Three strictly correlated electrons in a row of two model atoms

On a continuous line, the density ρ is a sum of normalized peaks, with weights 1.5 for exp(−2|x|) and 1.5 for exp(−2|x − 5|). Pairs at distance d repel with w = exp(−d/2). V is the least mean repulsion of any plan, a joint distribution of the three positions with density ρ.

Bounds on the repulsion are rounded outwards (lower ones down, upper ones up), but the terms of a sum to the nearest. Gaps come from the printed numbers.

Let N(x) be the mean number to the left of x. For falling, convex w, Seidl's plan is optimal (Colombo, De Pascale and Di Marino): draw t uniformly from (0, 1), and put the electrons where N(x) = t, t + 1 and t + 2. It keeps the count in every interval as steady as whole numbers allow. Here the electrons' territories meet at x = 0.20 and 4.80.

To bound its energy, cut t into K equal slices. Since w is convex, a pair's mean repulsion in a slice is at least w at its mean distance (Jensen), and at most the chord of w there, drawn across all distances that the positions' ranges allow (w at the least, if they are unbounded). For K = 5, with the chords from unrounded positions:
t | ranges of the positions | mean positions | repulsion ≥ | ≤
0 to 0.2 | −∞ to −0.66, 0.20 to 0.46, 4.80 to 4.97 | −1.16, 0.32, 4.89 | 0.4771 + 0.0486 + 0.1018 ≥ 0.627 | 0.818
0.2 to 0.4 | −0.66 to −0.31, 0.46 to 1.01, 4.97 to 5.11 | −0.47, 0.68, 5.04 | 0.5627 + 0.0636 + 0.1130 ≥ 0.739 | 0.756
0.4 to 0.6 | −0.31 to −0.11, 1.01 to 3.99, 5.11 to 5.31 | −0.206, 2.500, 5.206 | 0.2585 + 0.0668 + 0.2585 ≥ 0.583 | 0.757
0.6 to 0.8 | −0.11 to 0.03, 3.99 to 4.54, 5.31 to 5.66 | −0.04, 4.32, 5.47 | 0.1130 + 0.0636 + 0.5627 ≥ 0.739 | 0.756
0.8 to 1 | 0.03 to 0.20, 4.54 to 4.80, 5.66 to ∞ | 0.11, 4.68, 6.16 | 0.1018 + 0.0486 + 0.4771 ≥ 0.627 | 0.818

Averaging over the slices, with the last upper bound standing for V in gap/V:
K | V ≥ | V ≤ | gap/V | time
1 | 0.538 | 2.101 | 229% | 0.01 s
2 | 0.671 | 1.041 | 54% | 0.01 s
5 | 0.6630 | 0.7810 | 17% | 0.02 s
20 | 0.6812 | 0.6965 | 2.2% | 0.07 s
100 | 0.68279 | 0.68453 | 0.25% | 0.3 s
500 | 0.682967 | 0.683184 | 0.032% | 1 s

The dual certificate is the Kantorovich potential u, whose slope at x is the leftward force from the other electrons when one is at x. With u(−∞) = 0, uncertified and from unrounded positions:
x | ρ | N(x) | the others | u′ | u
−2 | 0.027 | 0.014 | 0.2, 4.8 | 0.182 | 0.365
−1.5 | 0.075 | 0.037 | 0.2, 4.8 | 0.230 | 0.468
−1 | 0.20 | 0.102 | 0.3, 4.9 | 0.285 | 0.597
−0.5 | 0.55 | 0.276 | 0.6, 5.0 | 0.320 | 0.750
0 | 1.5 | 0.750 | 4.5, 5.5 | 0.085 | 0.857
0.5 | 0.55 | 1.224 | −0.6, 5.0 | −0.235 | 0.812
1 | 0.20 | 1.399 | −0.3, 5.1 | −0.195 | 0.702
1.5 | 0.076 | 1.463 | −0.2, 5.2 | −0.129 | 0.621
2 | 0.031 | 1.488 | −0.2, 5.2 | −0.064 | 0.572
2.5 | 0.020 | 1.500 | −0.2, 5.2 | 0.000 | 0.556
3 | 0.031 | 1.512 | −0.2, 5.2 | 0.064 | 0.572
3.5 | 0.076 | 1.537 | −0.2, 5.2 | 0.129 | 0.621
4 | 0.20 | 1.601 | −0.1, 5.3 | 0.195 | 0.702
4.5 | 0.55 | 1.776 | 0.0, 5.6 | 0.235 | 0.812
5 | 1.5 | 2.250 | −0.5, 0.5 | −0.085 | 0.857
5.5 | 0.55 | 2.724 | 0.0, 4.4 | −0.320 | 0.750
6 | 0.20 | 2.898 | 0.1, 4.7 | −0.285 | 0.597
6.5 | 0.075 | 2.963 | 0.2, 4.8 | −0.230 | 0.468
7 | 0.027 | 2.986 | 0.2, 4.8 | −0.182 | 0.365

Moving the peaks, with their shapes fixed (K = 200):
centres | V ≥ | V ≤
0, 2.5 | 1.11930 | 1.12013
0, 3.75 | 0.83721 | 0.83795
0, 7.5 | 0.55562 | 0.55641
0, 10 | 0.51913 | 0.52002